Density-matrix bounds for HAlSH as it twists about Al–S, (7e, 6o)

The model geometry is planar Cs, with these bond lengths in Å: Al–S 2.20; Al–H1 1.61; S–H2 1.35. Angles: H1–Al–S 117°, H2–S–Al 94°. Dihedral: H1–Al–S–H2 0°. From there the two halves turn rigidly about Al–S, until the dihedral H1–Al–S–H2 is θ = 0°, 30°, 60°, 90°, 120°, 150° and 180°. At each point H is the Coulomb Hamiltonian of 7 electrons in the 6 natural orbitals of a doublet CASSCF/cc-pVDZ solution, with 12 inner orbitals kept full. This finite model is defined by its integrals in double precision, and its lower bounds say nothing about the continuum.

Orbitals at 0° (main atomic weights; outer means beyond the valence shells):
1: σ(Al–S); S 3s 60%, S 3p 20%
2: S 3pπ
3: on S; S 3p 76%, S 3s 12%
4: on Al; Al 3p 56%, Al 3s 35%
5: partly outer
6: outer S d

E(θ) is H's lowest doublet eigenvalue, in millihartree (mEh) from −640.620 hartree. The correlation energy will mean its depth below Φ, the high-spin determinant of these orbitals with most weight in that state. How do the lower bounds hold up along this path, and what do they prove about its shape?

Energy bounds are rounded outwards (lower ones down, upper ones up). The gaps and percentages that follow come from the printed numbers.

⟨H⟩ is linear in the one- and two-electron density matrices (the moments), so its minimum under conditions that every state obeys is a lower bound, here certified in interval arithmetic. The minimizing moments are called the optimum. With annihilators a, occupations n = a†a and their total N, ⟨B†B⟩ ≥ 0 for any linear combination B of monomials aa (D), a†a† (Q) or a†a (G). For aaa (T1) or a†aa (T2), the three-electron terms cancel in ⟨B†B + BB†⟩ ≥ 0. With S_z = S = 1/2, the sum rules are ⟨X(N↑ − 4)⟩ = ⟨X(N↓ − 3)⟩ = ⟨XS₊⟩ = 0 for X = 1 or a†a.

Full CI gives the trial state Ψ, which is numerically exact, so the gaps below are the lower bounds' own slack.
θ | natural occupations | weight of Φ | correlation energy | E ≤
0° | 2.00 1.99 1.98 1.00 0.02 0.02 | 0.98 | 29.4 | −29.410
30° | 2.00 1.99 1.98 1.00 0.02 0.02 | 0.98 | 29.2 | −27.044
60° | 2.00 1.99 1.98 1.00 0.02 0.02 | 0.98 | 29.0 | −21.666
90° | 2.00 1.99 1.98 1.00 0.02 0.02 | 0.98 | 28.9 | −18.632
120° | 2.00 1.99 1.98 1.00 0.02 0.02 | 0.98 | 29.4 | −22.124
150° | 2.00 1.99 1.98 1.00 0.02 0.02 | 0.98 | 29.9 | −28.150
180° | 2.00 1.98 1.98 1.00 0.02 0.02 | 0.98 | 30.1 | −30.864

Lower bounds, with each gap as a share of the correlation energy:
θ | DQ | DQG | DQG+T1 | DQG+T1+T2
0° | −93.4 (218%) | −30.490 (3.7%) | −29.775 (1.2%) | −29.419 (0.031%)
30° | −90.6 (218%) | −28.141 (3.8%) | −27.404 (1.2%) | −27.053 (0.031%)
60° | −84.7 (217%) | −22.913 (4.3%) | −22.039 (1.3%) | −21.676 (0.034%)
90° | −82.6 (221%) | −20.088 (5.0%) | −19.042 (1.4%) | −18.645 (0.045%)
120° | −88.3 (225%) | −23.575 (4.9%) | −22.528 (1.4%) | −22.137 (0.044%)
150° | −96.8 (230%) | −29.605 (4.9%) | −28.572 (1.4%) | −28.165 (0.050%)
180° | −100.4 (231%) | −32.338 (4.9%) | −31.297 (1.4%) | −30.879 (0.050%)
mean seconds | 0.4 | 0.6 | 1 | 7.7

Next is the DQG optimum, uncertified. An eigenvalue is the least value of a condition's mean square over B with coefficients of norm 1 (– if above −10⁻⁵).
θ | DQG gap | largest difference from Ψ's occupations | T1 eigenvalue | T2 eigenvalue | gap closed by T1
0° | 1.080 | 0.0022 | −0.0026 | −0.0038 | 66%
30° | 1.097 | 0.0022 | −0.0026 | −0.0039 | 67%
60° | 1.247 | 0.0021 | −0.0025 | −0.0037 | 70%
90° | 1.456 | 0.0021 | −0.0024 | −0.0036 | 72%
120° | 1.451 | 0.0023 | −0.0025 | −0.0037 | 72%
150° | 1.455 | 0.0023 | −0.0024 | −0.0038 | 71%
180° | 1.474 | 0.0023 | −0.0024 | −0.0038 | 71%

At 0°, Ψ has the leading weights |222100⟩ 0.980, |211111⟩ 0.0074, |220120⟩ 0.0048 (digits are occupations of that point's natural orbitals, in order). The DQG optimum violates T2, for example on orbitals 2 [S 3pπ], 3 [on S], 5 [partly outer] and 6 [outer S d]. Take B₁ = a†₆↑a₆↓a₃↓ and B₂ = a†₅↑a₆↓a₂↓ (braces are anticommutators).
rounded mean of | Ψ | DQG
{B₁†, B₁} = n₃↓(1−n₆↑)n₆↓ + (1−n₃↓)n₆↑(1−n₆↓) = n₆↑ − n₃↓n₆↑ + n₃↓n₆↓ − n₆↑n₆↓ | 0.0031 | 0.0032
{B₂†, B₂} = n₂↓(1−n₅↑)n₆↓ + (1−n₂↓)n₅↑(1−n₆↓) | 0.0033 | 0.0011
{B₁†, B₂} = −[n₆↓ + (1−n₆↓)]a†₃↓a†₅↑a₆↑a₂↓ = −a†₃↓a†₅↑a₆↑a₂↓ | 0.0028 | 0.0040
In the last column the cross term's size exceeds the Cauchy–Schwarz limit √(0.0032×0.0011) = 0.0019. For B = B₁ − B₂, ⟨B†B + BB†⟩ = 0.0032 + 0.0011 − 2×0.0040 = −0.0037, against 0.0008 in Ψ. Alone, this 2×2 block gives E ≥ −30.360, closing 12% of the gap.

That optimum also violates T1, for example on orbitals 3 [on S], 5 [partly outer] and 6 [outer S d]. Take B₁ = a₆↓a₆↑a₃↑ and B₂ = a₅↓a₅↑a₃↑.
rounded mean of | Ψ | DQG
{B₁†, B₁} = n₃↑n₆↑n₆↓ + (1−n₃↑)(1−n₆↑)(1−n₆↓) = 1 − n₃↑ − n₆↑ − n₆↓ + n₃↑n₆↑ + n₃↑n₆↓ + n₆↑n₆↓ | 0.0080 | 0.0064
{B₂†, B₂} = n₃↑n₅↑n₅↓ + (1−n₃↑)(1−n₅↑)(1−n₅↓) | 0.0036 | 0.0018
{B₁†, B₂} = [n₃↑ + (1−n₃↑)]a†₆↑a†₆↓a₅↓a₅↑ = a†₆↑a†₆↓a₅↓a₅↑ | 0.0050 | 0.0052
In the last column the cross term's size exceeds the Cauchy–Schwarz limit √(0.0064×0.0018) = 0.0034. For B = B₁ − B₂, ⟨B†B + BB†⟩ = 0.0064 + 0.0018 − 2×0.0052 = −0.0022, against 0.0016 in Ψ. Alone, this 2×2 block gives E ≥ −30.459, closing 2.9% of the gap.

At 90°, Ψ has the leading weights |222100⟩ 0.982, |211111⟩ 0.0062, |220120⟩ 0.0043. The DQG optimum violates T2, for example on orbitals 2 [S 3p], 3 [σ(Al–S)], 5 [partly outer] and 6 [outer S d]. Take B₁ = a†₃↓a₆↑a₃↑ and B₂ = a†₂↓a₅↑a₃↑.
rounded mean of | Ψ | DQG
{B₁†, B₁} = n₃↑(1−n₃↓)n₆↑ + (1−n₃↑)n₃↓(1−n₆↑) = n₃↓ − n₃↑n₃↓ + n₃↑n₆↑ − n₃↓n₆↑ | 0.0026 | 0.0025
{B₂†, B₂} = (1−n₂↓)n₃↑n₅↑ + n₂↓(1−n₃↑)(1−n₅↑) | 0.0031 | 0.0013
{B₁†, B₂} = −[n₃↑ + (1−n₃↑)]a†₂↓a†₆↑a₅↑a₃↓ = −a†₂↓a†₆↑a₅↑a₃↓ | −0.0026 | −0.0035
In the last column the cross term's size exceeds the Cauchy–Schwarz limit √(0.0025×0.0013) = 0.0018. For B = B₁ + B₂, ⟨B†B + BB†⟩ = 0.0025 + 0.0013 − 2×0.0035 = −0.0032, against 0.0005 in Ψ. Alone, this 2×2 block, the better of two tried, gives E ≥ −19.963, closing 8.6% of the gap.

At 180°, where the DQG gap is largest in mEh, Ψ has the leading weights |222100⟩ 0.980, |211111⟩ 0.0068, |220120⟩ 0.0042. The DQG optimum violates T2, for example on orbitals 2 [S 3pπ], 3 [σ(Al–S)], 5 [partly outer] and 6 [outer S d]. Take B₁ = a†₆↑a₆↓a₃↓ and B₂ = a†₅↑a₆↓a₂↓.
rounded mean of | Ψ | DQG
{B₁†, B₁} = n₃↓(1−n₆↑)n₆↓ + (1−n₃↓)n₆↑(1−n₆↓) = n₆↑ − n₃↓n₆↑ + n₃↓n₆↓ − n₆↑n₆↓ | 0.0033 | 0.0032
{B₂†, B₂} = n₂↓(1−n₅↑)n₆↓ + (1−n₂↓)n₅↑(1−n₆↓) | 0.0033 | 0.0011
{B₁†, B₂} = −[n₆↓ + (1−n₆↓)]a†₃↓a†₅↑a₆↑a₂↓ = −a†₃↓a†₅↑a₆↑a₂↓ | 0.0027 | 0.0038
In the last column the cross term's size exceeds the Cauchy–Schwarz limit √(0.0032×0.0011) = 0.0019. For B = B₁ − B₂, ⟨B†B + BB†⟩ = 0.0032 + 0.0011 − 2×0.0038 = −0.0033, against 0.0012 in Ψ. Alone, this 2×2 block gives E ≥ −32.204, closing 9.1% of the gap.

That optimum also violates T1, for example on orbitals 2 [S 3pπ], 3 [σ(Al–S)], 5 [partly outer] and 6 [outer S d]. Take B₁ = a₅↑a₃↓a₂↑ and B₂ = a₆↑a₂↓a₂↑.
rounded mean of | Ψ | DQG
{B₁†, B₁} = n₂↑n₃↓n₅↑ + (1−n₂↑)(1−n₃↓)(1−n₅↑) = 1 − n₂↑ − n₃↓ − n₅↑ + n₂↑n₃↓ + n₂↑n₅↑ + n₃↓n₅↑ | 0.0039 | 0.0039
{B₂†, B₂} = n₂↑n₂↓n₆↑ + (1−n₂↑)(1−n₂↓)(1−n₆↑) | 0.0033 | 0.0016
{B₁†, B₂} = [n₂↑ + (1−n₂↑)]a†₃↓a†₅↑a₆↑a₂↓ = a†₃↓a†₅↑a₆↑a₂↓ | −0.0027 | −0.0038
In the last column the cross term's size exceeds the Cauchy–Schwarz limit √(0.0039×0.0016) = 0.0025. For B = B₁ + B₂, ⟨B†B + BB†⟩ = 0.0039 + 0.0016 − 2×0.0038 = −0.0021, against 0.0018 in Ψ. Alone, this 2×2 block gives E ≥ −32.279, closing 4.0% of the gap.

One point's lower bound and another's upper bound enclose E(90°) − E(180°), which the trial energies put at 12.232.
conditions | at least | at most | width over that
DQG | −20.088 − (−30.864) = 10.776 | −18.632 − (−32.338) = 13.706 | 24%
DQG+T1 | −19.042 − (−30.864) = 11.822 | −18.632 − (−31.297) = 12.665 | 6.9%
DQG+T1+T2 | −18.645 − (−30.864) = 12.219 | −18.632 − (−30.879) = 12.247 | 0.23%
DQG proves that 180° is the lowest of these points in this orbital space, whereas DQ cannot rule out 0°, 30°, 60°, 90°, 120° or 150°.